Order of two Bloch levels at Γ in a hexagonal lattice with plane group p3m1

A particle in the infinite continuum has H = −∇² + V, with

V = −0.05 C₁
C₁ = sin x − sin y − sin(x − y)

The coordinates are the phases bᵢ·r of the cell's reciprocal basis, so ∇² = ∂x² + ∂x∂y + ∂y², with energies in units of ħ²b₁²/2m. Reciprocal vectors G = (h, j) have integer entries, and |G|² = h² + hj + j².

At Bloch vector k = (0, 0), sector A is odd under (x, y) → (−x + y, y) and (−y, −x). Sector B is even under (−x + y, y) and (−y, −x). Bound their lowest levels, E_A and E_B, and Δ = E_B − E_A.

Bounds and percentage ranges are rounded outwards (lower limits down, upper ones up). Percentages, and bounds on Δ for this V, come from the printed numbers.

Term by term V ≥ −(0.05×3) = −0.15, and subdividing the cell proves V ≥ v = −0.13.

Sector A has symmetrized waves of kinetic energy 3, 7, 7, …, of which five are needed.

function | kinetic energy t | mean square
f₁ = sin(2x − y) − sin(x − 2y) − sin(x + y) | 3 | 3/2
f₂ = cos(3x − 2y) − cos(3x − y) − cos(2x − 3y) + cos(2x + y) + cos(x − 3y) − cos(x + 2y) | 7 | 3
f₃ = sin(3x − 2y) + sin(3x − y) − sin(2x − 3y) − sin(2x + y) − sin(x − 3y) − sin(x + 2y) | 7 | 3
f₄ = sin(4x − 2y) − sin(2x − 4y) − sin(2x + 2y) | 12 | 3/2
f₅ = sin(4x − 3y) + sin(4x − y) − sin(3x − 4y) − sin(3x + y) − sin(x − 4y) − sin(x + 3y) | 13 | 3

C₁f₁ = (1/2) f₂
Vf₁ = −0.025 f₂
C₁f₂ = f₁ − (1/2) f₃ + f₄ − (1/2) f₅
Vf₂ = −0.05 f₁ + 0.025 f₃ − 0.05 f₄ + 0.025 f₅

So f₁ has energy θ = 3, and squared couplings (after normalization) w₂ = 0.025²×2 = 0.00125. Orthogonal to f₁ and f₂, H ≥ t + v ≥ 7 − 0.13 = 6.87. So E = 2.9996 is a lower bound if the Schur complement of H − E on f₁ and f₂ is nonnegative. Each other function lowers that by at most the product of its couplings over t + v − E, which leaves 3/2 × [[a, b], [b, c]], with
a = 0.0004
c = 8.0008 − 0.00125/3.8704 − 0.0025/8.8704 − 0.00125/9.8704 ≥ 8.00006
b = −0.05
As a > 0 and ac ≥ b², E_A ≥ 2.9996. From above, f₁ + u f₂ has energy (3 − 0.1 u + 14 u²)/(1 + 2 u²), and u = 0.0062 gives E_A ≤ 2.9997.

Sector B starts at t = 0, 1, 1, …, of which five are needed.

function | t | mean square
g₁ = 1 | 0 | 1
g₂ = cos x + cos y + cos(x − y) | 1 | 3/2
g₃ = sin x − sin y − sin(x − y) | 1 | 3/2
g₄ = cos(2x − y) + cos(x − 2y) + cos(x + y) | 3 | 3/2
g₅ = cos 2x + cos 2y + cos(2x − 2y) | 4 | 3/2

C₁g₁ = g₃
Vg₁ = −0.05 g₃
C₁g₃ = (3/2) g₁ − g₂ + g₄ − (1/2) g₅
Vg₃ = −0.075 g₁ + 0.05 g₂ − 0.05 g₄ + 0.025 g₅

Here θ = 0, and w₃ = 0.05²×(3/2) = 0.00375. Keeping g₁ and g₃, with E = −0.0038 below 1 − 0.13:
a = 0.0038
c = 1.5057 − 0.00375/0.8738 − 0.00375/2.8738 − 0.0009375/3.8738 ≥ 1.49986
b = −0.075
As a > 0 and ac ≥ b², E_B ≥ −0.0038. From above, g₁ + u g₃ has energy (−0.15 u + 1.5 u²)/(1 + 1.5 u²), and u = 0.05 gives E_B ≤ −0.0037.

So far −3.0035 ≤ Δ ≤ −3.0033, which already puts B lower. Now let P project on a sector's n functions of least kinetic energy, listed above or not. Ritz's upper bound ignores the rest. Schur's lower bound keeps the couplings to them, but lowers V to −0.13 among them. Aronszajn's lowers W = V + 0.13 ≥ 0 to WP(PWP)⁻¹PW, and also bounds the second level, which Temple's inequality needs.

sector | n | Ritz (upper) | Schur | Aronszajn | Temple | (upper − best lower)/splitting | time
A | 1 | 3.00000 | 2.99967 | 2.99967 | 2.99967 | 0.011% | 2 ms
A | 3 | 2.99968752 | 2.99968749 | 2.99968749 | 2.99968747 | 1.0×10⁻⁶% | 1 ms
A | 8 | 2.99968750 | 2.99968749 | 2.99968749 | 2.99968749 | 3.3×10⁻⁷% | 2 ms
B | 1 | 0.0000 | −0.0043 | −0.0042 | −0.0044 | 0.14% | 2 ms
B | 3 | −0.0037453 | −0.0037492 | −0.0037492 | −0.0037576 | 0.00013% | 2 ms
B | 8 | −0.00374899 | −0.00374900 | −0.00374900 | −0.00374900 | 3.3×10⁻⁷% | 2 ms

Hence −3.00343650 ≤ Δ ≤ −3.00343648, and B is lower. Among all the levels at this k (uncertified), E_B is band 1.

First-order perturbation theory gives Δ = −3. Second order gives 3 − 0.00125/4 ≈ 2.9996875 for A, which is inside the certified interval. For B it gives 0 − 0.00375/1 ≈ −0.0037500, which is provably too low, by 0.000033% to 0.000034% of |Δ|.

With λV in place of V, the two unrounded second-order sums predict Δ ≈ −3 − 0.003438 λ².

λ | predicted | certified Δ
−1 | −3.00 | [−3.01, −3.00]
0.25 | −3.00 | [−3.01, −3.00]
0.5 | −3.00 | [−3.01, −3.00]
1 | −3.00 | [−3.01, −3.00]
2 | −3.01 | [−3.02, −3.01]
4 | −3.06 | [−3.06, −3.05]